A ladder of bounds on the lowest ¹Σ⁺, ³Σ⁺ and ³Π levels of LiHe₂H⁶⁺ (line with spacings R, 2R and R, R = 1.25 bohr)

Two electrons move in the continuum around fixed nuclei: He(1), Li, H and He(2) lie on a line in that order, with spacings R, 2R and R, where R = 1.25. In atomic units Ĥ = h₁ + h₂ + 1/r₁₂, with h = −∇²/2 − 2/r_He(1) − 3/r_Li − 1/r_H − 2/r_He(2). Energies omit the nuclear repulsion, 2/1.25 + 6/1.25 + 3/2.5 + 2/3.75 + 6/3.75 + 4/5 ≈ 10.533. The point group is C∞v, of whose rotations about the z axis only multiples of 45° are used to sort the states. In each of the sectors ¹Σ⁺ (totally symmetric), ³Σ⁺ and ³Π (transforming like x), the levels are E₀ ≤ E₁ ≤ …, with each multiplet counted once. Enclose E₀.

Bounds are rounded outwards (lower ones and ρ down, upper ones up). Percentage gaps come from the printed numbers.

The simplest bound unites the centres. With the hydrogen-like g_A = −∇²/2 − 8/r_A, h = (1/4)g_He(1) + (3/8)g_Li + (1/8)g_H + (1/4)g_He(2), so dropping the repulsion and filling each g's shells gives at least −64 for singlets (1s²) and −40 for triplets (1s 2s). The states of h below −1.79 are counted by the eigenvalues above 1 of its Birman–Schwinger kernel. Expanding that in 1540 Sturmians, with a bound on the rest, shows that eigenvalue number 19 is at most 0.988, so there are only 18: 8×σ + 4×π + δ. Gaussian orbitals |i⟩ approximate those, and 4×σ + π more allow for correlation. Bounds on their residuals prove h ≥ Σ eᵢ|i⟩⟨i| − 1.79(1 − P), where P projects on all 24. These are the main ones used below, with their radius about the centre of charge, their mean inverse distance from each kind of centre (which shows where they sit) and their e:

orbital | √⟨r²⟩ | ⟨1/r_He(1)⟩ | ⟨1/r_Li⟩ | ⟨1/r_H⟩ | ⟨1/r_He(2)⟩ | e
1σ | 1.19 | 0.89 | 2.92 | 0.39 | 0.26 | −7.093
2σ | 2.15 | 2.10 | 1.04 | 0.29 | 0.21 | −4.748
3σ | 2.62 | 0.22 | 0.30 | 1.04 | 1.79 | −4.131
4σ | 1.76 | 0.39 | 0.69 | 0.80 | 0.67 | −3.291
1π | 1.8 | 0.70 | 0.91 | 0.36 | 0.25 | −3.244
5σ | 2.2 | 0.47 | 0.65 | 0.73 | 0.56 | −2.680
2π | 2.3 | 0.39 | 0.45 | 0.57 | 0.45 | −2.428
3π | 2.8 | 0.47 | 0.48 | 0.44 | 0.43 | −2.097
4π | 3.1 | 0.38 | 0.47 | 0.33 | 0.30 | −1.852

¹Σ⁺ has 12·13/2 (σ⊗σ) + 5·6/2 (π⊗π) + 1·2/2 (δ⊗δ) = 94 configurations. ³Σ⁺ has 12·11/2 (σ⊗σ) + 5·4/2 (π⊗π) = 76 configurations. ³Π has 12·5 (σ⊗π) + 5·1 (π⊗δ) = 65 configurations. Without repulsion a configuration has its bare energy, the sum of its e. A state with an electron outside P is only known to lie above −7.093 − 1.79 = −8.883, a ceiling on every bound from these orbitals. Bazley's projection restores part of the repulsion: by Cauchy–Schwarz, 1/r₁₂ is at least the operator that is (Q r₁₂ Q)⁻¹ on a set Q of configurations and 0 elsewhere, so that replacement lowers every level.

Alone in Q, a configuration is lifted by 1/⟨r₁₂⟩, which is less than its true ⟨1/r₁₂⟩, while the others stay at their bare energies. The lowest few are:

sector | configuration | bare | ⟨r₁₂⟩ | bare + 1/⟨r₁₂⟩ | ⟨1/r₁₂⟩
¹Σ⁺ | (1σ)² | −7.093 − 7.093 = −14.186 | 0.7549 | −12.86 | 1.82
¹Σ⁺ | 1σ 2σ | −7.093 − 4.748 = −11.841 | 1.225 | −11.02 | 1.10
¹Σ⁺ | 1σ 3σ | −7.093 − 4.131 = −11.224 | 3.568 | −10.94 | 0.297
¹Σ⁺ | 1σ 4σ | −7.093 − 3.291 = −10.384 | 2.182 | −9.93 | 0.652
³Σ⁺ | 1σ 2σ | −7.093 − 4.748 = −11.841 | 1.411 | −11.13 | 0.802
³Σ⁺ | 1σ 3σ | −7.093 − 4.131 = −11.224 | 3.568 | −10.94 | 0.295
³Σ⁺ | 1σ 4σ | −7.093 − 3.291 = −10.384 | 2.213 | −9.93 | 0.560
³Σ⁺ | 1σ 5σ | −7.093 − 2.680 = −9.773 | 2.303 | −9.34 | 0.540
³Π | 1σ 1π | −7.093 − 3.244 = −10.337 | 1.487 | −9.66 | 0.796
³Π | 1σ 2π | −7.093 − 2.428 = −9.521 | 2.688 | −9.15 | 0.437
³Π | 1σ 3π | −7.093 − 2.097 = −9.190 | 2.798 | −8.83 | 0.460
³Π | 1σ 4π | −7.093 − 1.852 = −8.945 | 2.950 | −8.61 | 0.433

With Q made of all configurations of the lowest orbitals (38 s in all), each sector's first two levels are bounded as follows:

orbitals | size of Q in ¹Σ⁺ | E₀ ≥ | E₁ ≥ | size of Q in ³Σ⁺ | E₀ ≥ | E₁ ≥ | size of Q in ³Π | E₀ ≥ | E₁ ≥
1 | 1 | −12.862 | −11.841 | 0 | −11.841 | −11.224 | 0 | −10.337 | −9.521
2 | 3 | −12.830 | −11.224 | 1 | −11.224 | −11.133 | 0 | −10.337 | −9.521
3 | 6 | −12.829 | −10.971 | 3 | −11.133 | −10.942 | 0 | −10.337 | −9.521
4 | 10 | −12.812 | −10.971 | 6 | −11.128 | −10.937 | 0 | −10.337 | −9.521
7 | 16 | −12.788 | −10.968 | 10 | −11.125 | −10.936 | 5 | −9.657 | −9.521
11 | 31 | −12.782 | −10.947 | 22 | −11.108 | −10.935 | 14 | −9.655 | −9.190
18 | 47 | −12.773 | −10.946 | 34 | −11.106 | −10.935 | 36 | −9.633 | −9.144
20 | 66 | −12.757 | −10.942 | 51 | −11.104 | −10.935 | 44 | −9.632 | −9.144
24 | 94 | −12.671 | −10.939 | 76 | −11.087 | −10.934 | 65 | −9.607 | −9.140

For a normalized ψ of K symmetrized correlated Gaussians, λ = ⟨Ĥ⟩ is an upper bound and r = (Ĥ − λ)ψ is the residual. If λ < ρ ≤ E₁, then (Ĥ − E₀)(Ĥ − ρ) ≥ 0, which gives Temple's E₀ ≥ λ − ‖r‖²/(ρ − λ). Even with half its kinetic energy, h is certified to stay above −14.1. So with T the electrons' kinetic energy and any s > 0, Ĥ + c ≥ (T + s)/2 for c = 28.2 + s/2. Dividing the product by Ĥ + c discounts the residual's short wavelengths, and gives the weighted bound E₀ ≥ λ − μ(ρ + c)/(ρ − λ) for a certified μ ≥ 2⟨r|(T + s)⁻¹|r⟩. Both norms are rounded up far enough to cover the rounding of λ.

¹Σ⁺ has ρ = −10.939, s = 5 and c = 30.7:

K | λ | ‖r‖² | μ | Temple's bound | weighted bound | seconds
4 | −12.402 | 25.8 | 0.209 | −30.1 | −15.225 | 0.3
8 | −12.493 | 17.5 | 0.0724 | −23.8 | −13.414 | 0.6
16 | −12.519 | 8.65 | 0.0152 | −18.00 | −12.710 | 1.2
32 | −12.5252 | 4.36 | 0.00215 | −15.28 | −12.5520 | 2.5
64 | −12.52610 | 1.77 | 0.000240 | −13.65 | −12.52909 | 6.4
128 | −12.526181 | 0.692 | 1.94×10⁻⁵ | −12.963 | −12.526423 | 19
256 | −12.5261876 | 0.324 | 2.41×10⁻⁶ | −12.731 | −12.5262177 | 63

In the last row ρ − λ = 1.5871876, so the weighted bound subtracts 2.41×10⁻⁶·19.761/1.5871876 ≤ 0.0000301.

³Σ⁺ has ρ = −10.934, s = 5 and c = 30.7:

K | λ | ‖r‖² | μ | Temple's bound | weighted bound | seconds
4 | −10.917 | 22.5 | 0.201 | no bound | no bound | 0.2
8 | −11.005 | 14.9 | 0.0694 | −220.9 | −30.326 | 0.4
16 | −11.036 | 7.78 | 0.0185 | −87.4 | −14.622 | 1
32 | −11.044 | 4.36 | 0.00322 | −50.7 | −11.623 | 2.1
64 | −11.046 | 2.46 | 0.000818 | −33.1 | −11.191 | 5.6
128 | −11.0464 | 1.17 | 9.47×10⁻⁵ | −21.5 | −11.0631 | 17
256 | −11.04645 | 0.398 | 9.69×10⁻⁶ | −14.59 | −11.04816 | 59

In the last row ρ − λ = 0.11245, so the weighted bound subtracts 9.69×10⁻⁶·19.766/0.11245 ≤ 0.00171.

³Π has ρ = −9.14, s = 10 and c = 33.2 (its Gaussians also reach ³Φ, which Bazley's bound puts above −8.883):

K | λ | ‖r‖² | μ | Temple's bound | weighted bound | seconds
4 | −9.471 | 15.4 | 0.101 | −56.0 | −16.813 | 0.4
8 | −9.542 | 9.64 | 0.0338 | −33.6 | −11.565 | 0.7
16 | −9.571 | 5.75 | 0.0130 | −23.0 | −10.297 | 1.7
32 | −9.577 | 3.08 | 0.00294 | −16.63 | −9.739 | 3.9
64 | −9.5793 | 1.74 | 0.000538 | −13.55 | −9.6088 | 10
128 | −9.57954 | 0.824 | 9.01×10⁻⁵ | −11.46 | −9.58448 | 30
256 | −9.57957 | 0.393 | 2.75×10⁻⁵ | −10.474 | −9.58108 | 100

In the last row ρ − λ = 0.43957, so the weighted bound subtracts 2.75×10⁻⁵·24.06/0.43957 ≤ 0.00151.

Here are the lower bounds together. In brackets is each one's gap to the best upper bound, relative to the ionization energy (the ion's ground energy, from a separate trial function, less this level's upper bound: −7.085 + 12.526 = 5.441 for ¹Σ⁺, −7.085 + 11.046 = 3.961 for ³Σ⁺, −7.085 + 9.579 = 2.494 for ³Π).

method | ¹Σ⁺ | ³Σ⁺ | ³Π
united centres | −64 (946%) | −40 (731%) | −40 (1220%)
bare | −14.186 (31%) | −11.841 (20%) | −10.337 (30%)
Bazley, one configuration | −12.862 (6.2%) | −11.224 (4.5%) | −9.665 (3.4%)
Bazley, 24 orbitals | −12.671 (2.7%) | −11.087 (1.0%) | −9.607 (1.1%)
Temple | −12.731 (3.8%) | −14.59 (89%) | −10.474 (36%)
weighted | −12.5262177 (0.00055%) | −11.04816 (0.043%) | −9.58108 (0.061%)
E₀ ∈ | [−12.5262177, −12.5261876] | [−11.04816, −11.04645] | [−9.58108, −9.57957]

³Σ⁺ − ¹Σ⁺ is in [1.4780276, 1.4797677], and the first row whose bound on ³Σ⁺ proves that order is "bare". ³Π − ¹Σ⁺ is in [2.9451076, 2.9466477], and the first row whose bound on ³Π proves that order is "bare". Adding at least 10.533 for the centres puts ¹Σ⁺ above −1.994, at least 5.228 above separated ground-state Li⁺ + He²⁺ + He²⁺ + H⁺ (at most −(3 − 5/16)² ≤ −7.222, by a screened 1s² trial function). Adding at least 10.533 for the centres puts ³Σ⁺ above −0.516, at least 5.984 above separated ground-state Li²⁺ + He⁺ + He²⁺ + H⁺ (−9/2 − 2 = −6.5). The lowest triplet is ³Σ⁺, as the same methods give ³Π ≥ −9.58108 and at least −8.883 in every other sector. The last trial functions have these means, which are not bounds (Σ runs over the electrons, and equivalent centres are averaged):

state | kinetic energy | r₁₂ | 1/r₁₂ | Σ1/r_He(1) | Σ1/r_Li | Σ1/r_H | Σ1/r_He(2)
¹Σ⁺ | 7.073 | 0.916 | 1.474 | 1.955 | 5.124 | 0.761 | 0.515
³Σ⁺ | 7.372 | 1.49 | 0.759 | 2.940 | 3.879 | 0.689 | 0.486
³Π | 5.559 | 1.70 | 0.699 | 1.548 | 3.655 | 0.746 | 0.514